Seven quantum particles joined as a network of 12 bonds: bounds from springs

Seven distinguishable particles of mass 1 move in the three-dimensional continuum at zero total momentum. They are bonded along 15, 17, 24, 26, 27, 34, 36, 37, 46, 56, 57, 67, and H = Σpᵢ²/2mᵢ + Σ_bonds v(r), with ħ = 1. Bound the ground-state energy E for v = −1/r and v = r.

Bounds are rounded outwards (lower ones down, upper ones up), and the constants in their formulas in the safe direction. Percentages come from the printed numbers.

If the kinetic energy is at least Σap², with each p conjugate to its bond, then E is at least the sum of the lowest levels e(a) of ap² + v. The naive split divides each particle's 1/2m equally among its bonds. Any springs kr²/2 on the bonds give a split that wastes nothing: if their ground state has ⟨r²⟩ = (3/2)D on a bond, then a = kD²/2 and p = Σₗ⟨rₗ·r⟩pₗ/⟨r²⟩ (optimized Hall–Post). In the tables D, a and e are rounded down in turn, and sums count each bond of a row. For k = 1 the normal modes' z = ω² solve (z − 3)(z − 4)(z − 6)(z³ − 11z² + 34z − 28) = 0, and are 1.32, 3, 3.36, 4, 6, 6.32, so Σω = ΣD ≈ 11.68.
bonds | naive a | D | a
15 | 1/4 + 1/6 = 5/12 | 1.096521 | 0.601179
17 | 1/4 + 1/10 = 7/20 | 1.054384 | 0.555862
24, 34 | 1/6 + 1/6 = 1/3 | 1.022663 | 0.522919
26, 36 | 1/6 + 1/10 = 4/15 | 0.930912 | 0.433298
27, 37 | 1/6 + 1/10 = 4/15 | 0.964095 | 0.464739
46 | 1/6 + 1/10 = 4/15 | 0.935954 | 0.438004
56 | 1/6 + 1/10 = 4/15 | 0.980802 | 0.480986
57 | 1/6 + 1/10 = 4/15 | 0.935954 | 0.438004
67 | 1/10 + 1/10 = 1/5 | 0.838015 | 0.351134

For v = −1/r, scaling gives e(a) = −0.25/a. The best springs obey k ∝ 1/D^(3/2), solved by iteration (0.06 s) and rounded.
bond | naive e | e at k = 1 | tuned k | D | a | e
15 | −0.6000 | −0.4159 | 0.47 | 1.5152 | 0.5395 | −0.4634
17 | −0.7143 | −0.4498 | 0.52 | 1.4224 | 0.5260 | −0.4753
24 (×2) | −0.7500 | −0.4781 | 0.65 | 1.2195 | 0.4833 | −0.5173
26 (×2) | −0.9375 | −0.5770 | 0.82 | 1.0499 | 0.4519 | −0.5533
27 (×2) | −0.9375 | −0.5380 | 0.76 | 1.1003 | 0.4600 | −0.5435
46 | −0.9375 | −0.5708 | 0.78 | 1.0804 | 0.4552 | −0.5493
56 | −0.9375 | −0.5198 | 0.71 | 1.1521 | 0.4712 | −0.5306
57 | −0.9375 | −0.5708 | 0.74 | 1.1221 | 0.4658 | −0.5368
67 | −1.2500 | −0.7120 | 1 | 0.9169 | 0.4203 | −0.5949
Summing over bonds gives E ≥ −10.6268 (naive), −6.4253 (k = 1) and −6.3785 (tuned k). Parabolas α + 0.147 kr²/2 that touch v lie above it, so envelope theory gives Σα + (3/2)Σω ≤ −8.4930 + 14.7600 × √0.147, and E ≤ −2.8339. A Gaussian with variances sD has ⟨H⟩ ≤ 3.6900/s − 8.9381/√s, so E ≤ −5.4125 at s = 0.682. Write it as exp(−ρ²/4s). Any function of this hyperradius ρ sees at most −0.82000∇² − 36.315/ρ in 18 dimensions, the operator that reproduces those terms, so E ≤ −5.5649.
Thus −6.3785 ≤ E ≤ −5.5649. Relative to the best upper bound, the three splits fall short by 91%, 15% and 15%, and the envelope misses by 49%. Tuning the springs closes 5% of the gap left at k = 1.

For v = r, scaling gives e(a) ≥ 2.3381 a^(1/3). The best springs obey k ∝ 1/√D, solved by iteration (0.06 s) and rounded.
bond | naive e | e at k = 1 | tuned k | D | a | e
15 | 1.746 | 1.97332 | 0.86 | 1.171962 | 0.590602 | 1.96167
17 | 1.647 | 1.92243 | 0.87 | 1.122640 | 0.548239 | 1.91360
24 (×2) | 1.621 | 1.88368 | 0.9 | 1.069425 | 0.514651 | 1.87370
26 (×2) | 1.504 | 1.76926 | 0.94 | 0.962528 | 0.435436 | 1.77216
27 (×2) | 1.504 | 1.81105 | 0.93 | 0.998344 | 0.463461 | 1.80939
46 | 1.504 | 1.77564 | 0.94 | 0.970678 | 0.442841 | 1.78215
56 | 1.504 | 1.83192 | 0.92 | 1.018564 | 0.477237 | 1.82715
57 | 1.504 | 1.77564 | 0.94 | 0.974456 | 0.446295 | 1.78677
67 | 1.367 | 1.64950 | 1 | 0.858249 | 0.368295 | 1.67595
Summing over bonds gives E ≥ 18.530 (naive), 21.85643 (k = 1) and 21.85779 (tuned k). Parabolas α + 0.844 kr²/2 that touch v lie above it, so envelope theory gives Σα + (3/2)Σω ≤ 7.718 + 16.800 × √0.844, and E ≤ 23.153. A Gaussian with variances sD has ⟨H⟩ ≤ 4.19992/s + 19.2752 √s, so E ≤ 21.921 at s = 0.575. Functions of its hyperradius see at most −0.933316∇² + 4.60672 ρ in 18 dimensions, so E ≤ 21.907.
Thus 21.85779 ≤ E ≤ 21.907. Relative to the best upper bound, the three splits fall short by 15%, 0.23% and 0.22%, and the envelope misses by 5.7%. Tuning the springs closes 3% of the gap left at k = 1.